Charge transfer with six strictly correlated electrons on 8 sites of a triangular lattice

A finite lattice model has six electrons, at most two per site. Along two unit vectors at 60°, the sites are A (1,0), B (0,1), C (1,1), D (2,1), E (6,0), F (7,0), G (4,1), H (5,1):

   A         E F
  B C D   G H

The softened Coulomb pair energy 120/(r + 2) is rounded to w = 40, 32, 30, 26, 24, 21, 20, 18, 17, 16, 15, 14 at squared distances r² = 1, 3, 4, 7, 9, 13, 16, 21, 25, 31, 36, 43. A pair on one site has w = 60. For 0 ≤ x ≤ 1 the mean occupations are ρ = A 0.8, B x, C 0.9, D 1.3 − x, E 0.5 + x, F 0.6, G 0.7, H 1.2 − x. A plan is a mixture of configurations (lists of occupied sites) with these means, and V(x) is the least mean repulsion of any plan.

The pair energies are
   A  B  C  D  E  F  G  H
A 60 40 40 32 17 15 21 18
B    60 40 30 16 14 20 17
C       60 40 18 16 24 20
D          60 21 18 30 24
E             60 40 32 40
F                60 26 32
G                   60 40
H                      60

Lower bounds. For a potential u on the sites, let c be the least of repulsion minus summed u over the 784 configurations. Averaging over a plan gives V(x) ≥ c + Σ u_i ρ_i(x), a line of slope u_B + u_E − u_D − u_H. Each u below is optimal at the stated x, and a configuration that attains c is in brackets.
1. At x = 0, u = (15, 8, 36, 58, 21, 0, 28, 41) has c = 447 − 229 = 218 (ACDDEH) and Σuρ = 199.1 − 70x, so V ≥ 417.1 − 70x.
2. At x = 1, u = (5, 0, 17, 10, 37, 5, 13, 15) has c = 411 − 109 = 302 (ABCEEG) and Σuρ = 80.9 + 12x, so V ≥ 382.9 + 12x.
3. Lines 1 and 2 cross at x ≈ 0.42, where u = (26, 21, 40, 35, 21, 0, 26, 27) has c = 403 − 161 = 242 (ABCEGH) and Σuρ = 163.4 − 20x, so V ≥ 405.4 − 20x.
4. Lines 1 and 3 cross at x ≈ 0.23, where u = (17, 12, 31, 50, 21, 0, 26, 27) has c = 422 − 177 = 245 (ABDDEH) and Σuρ = 167.6 − 44x, so V ≥ 412.6 − 44x.
5. Lines 2 and 3 cross at x ≈ 0.70, where u = (9, 4, 22, 15, 32, 0, 23, 24) has c = 411 − 122 = 289 (ABCEEG) and Σuρ = 107.4 − 3x, so V ≥ 396.4 − 3x.
6. Lines 1 and 4 cross at x ≈ 0.17, where u = (14, 9, 36, 55, 21, 0, 26, 39) has c = 391 − 165 = 226 (ACDEFH) and Σuρ = 190.6 − 64x, so V ≥ 416.6 − 64x.
7. Lines 3 and 5 cross at x ≈ 0.53, where u = (9, 4, 23, 18, 33, 0, 26, 27) has c = 403 − 122 = 281 (ABCEGH) and Σuρ = 118.4 − 8x, so V ≥ 399.4 − 8x.
8. Lines 1 and 6 cross at x ≈ 0.08, where u = (15, 8, 35, 57, 21, 0, 27, 40) has c = 447 − 225 = 222 (ACDDEH) and Σuρ = 195 − 68x, so V ≥ 417 − 68x.
9. Lines 5 and 7 cross at x = 0.6, where u = (9, 4, 22, 16, 33, 0, 24, 25) has c = 411 − 125 = 286 (ABCEEG) and Σuρ = 111.1 − 4x, so V ≥ 397.1 − 4x.
10. Lines 7 and 9 cross at x ≈ 0.58, where u = (9, 4, 22, 17, 33, 0, 25, 26) has c = 403 − 119 = 284 (ABCEGH) and Σuρ = 114.3 − 6x, so V ≥ 398.3 − 6x.

Upper bounds. At both ends, and wherever the highest line changes, a plan attains it:
x = 0: 0.4 ACDEGH + 0.3 ACDFGH + 0.1 ADDFHH + 0.1 CDDEFH + 0.1 CDDFHH costs 0.4·417 + 0.3·396 + 0.1·431 + 0.1·432 + 0.1·452 = 417.1.
Lines 1 and 8, x = 0.1/2 = 0.05: 0.4 ACDEGH + 0.3 ACDFGH + 0.15 CDDEFH + 0.05 ACDFHH + 0.05 ADDFHH + 0.05 BDDFHH costs 0.4·417 + 0.3·396 + 0.15·432 + 0.05·409 + 0.05·431 + 0.05·424 = 413.6.
Lines 8 and 6, x = 0.4/4 = 0.1: 0.4 ACDEGH + 0.3 ACDFGH + 0.1 ACDFHH + 0.1 BDDEFH + 0.1 CDDEFH costs 0.4·417 + 0.3·396 + 0.1·409 + 0.1·405 + 0.1·432 = 410.2.
Lines 6 and 4, x = 4/20 = 0.2: 0.4 ACDEGH + 0.2 ACDEFH + 0.2 ACDFGH + 0.1 BCDFGH + 0.1 BDDEFH costs 0.4·417 + 0.2·391 + 0.2·396 + 0.1·391 + 0.1·405 = 403.8.
Lines 4 and 3, x = 7.2/24 = 0.3: 0.4 ACDEGH + 0.3 ACDEFH + 0.1 ABDFGH + 0.1 BCDEFG + 0.1 BCDFGH costs 0.4·417 + 0.3·391 + 0.1·377 + 0.1·385 + 0.1·391 = 399.4.
Lines 3 and 7, x = 6/12 = 0.5: 0.3 ACDEFH + 0.2 ABCEGH + 0.2 BCDEFG + 0.1 ABDEGH + 0.1 ACDEFG + 0.1 ACDEGH costs 0.3·391 + 0.2·403 + 0.2·385 + 0.1·398 + 0.1·390 + 0.1·417 = 395.4.
Lines 7 and 10, x = 1.1/2 = 0.55: 0.3 ACDEFH + 0.25 ABCEGH + 0.15 ACDEFG + 0.15 BCDEFG + 0.1 ABDEGH + 0.05 BCDEEG costs 0.3·391 + 0.25·403 + 0.15·390 + 0.15·385 + 0.1·398 + 0.05·418 = 395.
Lines 10 and 9, x = 1.2/2 = 0.6: 0.3 ABCEGH + 0.3 ACDEFH + 0.1 ABDEFG + 0.1 ACDEFG + 0.1 BCDEEG + 0.1 BCDEFG costs 0.3·403 + 0.3·391 + 0.1·372 + 0.1·390 + 0.1·418 + 0.1·385 = 394.7.
Lines 9 and 5, x = 0.7: 0.3 ACDEFH + 0.2 ABCEEG + 0.2 ABCEGH + 0.2 BCDEFG + 0.1 ABDEFG costs 0.3·391 + 0.2·411 + 0.2·403 + 0.2·385 + 0.1·372 = 394.3.
Lines 5 and 2, x = 13.5/15 = 0.9: 0.4 ABCEEG + 0.2 ABCEFG + 0.2 BCDEFH + 0.1 ABDEFG + 0.1 ACDEFH costs 0.4·411 + 0.2·379 + 0.2·386 + 0.1·372 + 0.1·391 = 393.7.
x = 1: 0.4 ABCEEG + 0.3 ABCEFG + 0.1 ABDEFH + 0.1 BCDEEF + 0.1 BCDEFH costs 0.4·411 + 0.3·379 + 0.1·374 + 0.1·408 + 0.1·386 = 394.9.
Mixing neighbouring plans attains it in between, so V is exact throughout. Its greatest sag below its end-to-end chord is 11.04, and relative to that the largest gap was 83% with 2 lines, 27% with 3 or 4, 4.9% with 5, 3.2% with 6, 0.91% with 7 or 8 and 0.45% with 9.

At a kink two potentials are optimal, so their difference stops a combination of counts n from fluctuating:
x | slope | in every optimal plan
0.05 | −70 → −68 | n(ABEF) = 2
0.1 | −68 → −64 | 2n(BC) + n(EF) − n(D) = 2, and also n(AD) = 2
0.2 | −64 → −44 | 3n(AB) − 5n(CD) − 12n(H) = −19, and also n(H) = 1
0.3 | −44 → −20 | 3n(ABC) − 5n(D) = 1
0.5 | −20 → −8 | 29n(E) + 17n(FGH) = 63
0.55 | −8 → −6 | n(ABEF) = 3
0.6 | −6 → −4 | n(DGH) = 2
0.7 | −4 → −3 | n(ABCF) = 3
0.9 | −3 → 12 | 10n(EF) + n(AB) − 4n(H) − 5n(G) = 17, and also n(EF) = 2
For any bias b between −44 and −20, V(x) − bx is least at x = 0.3.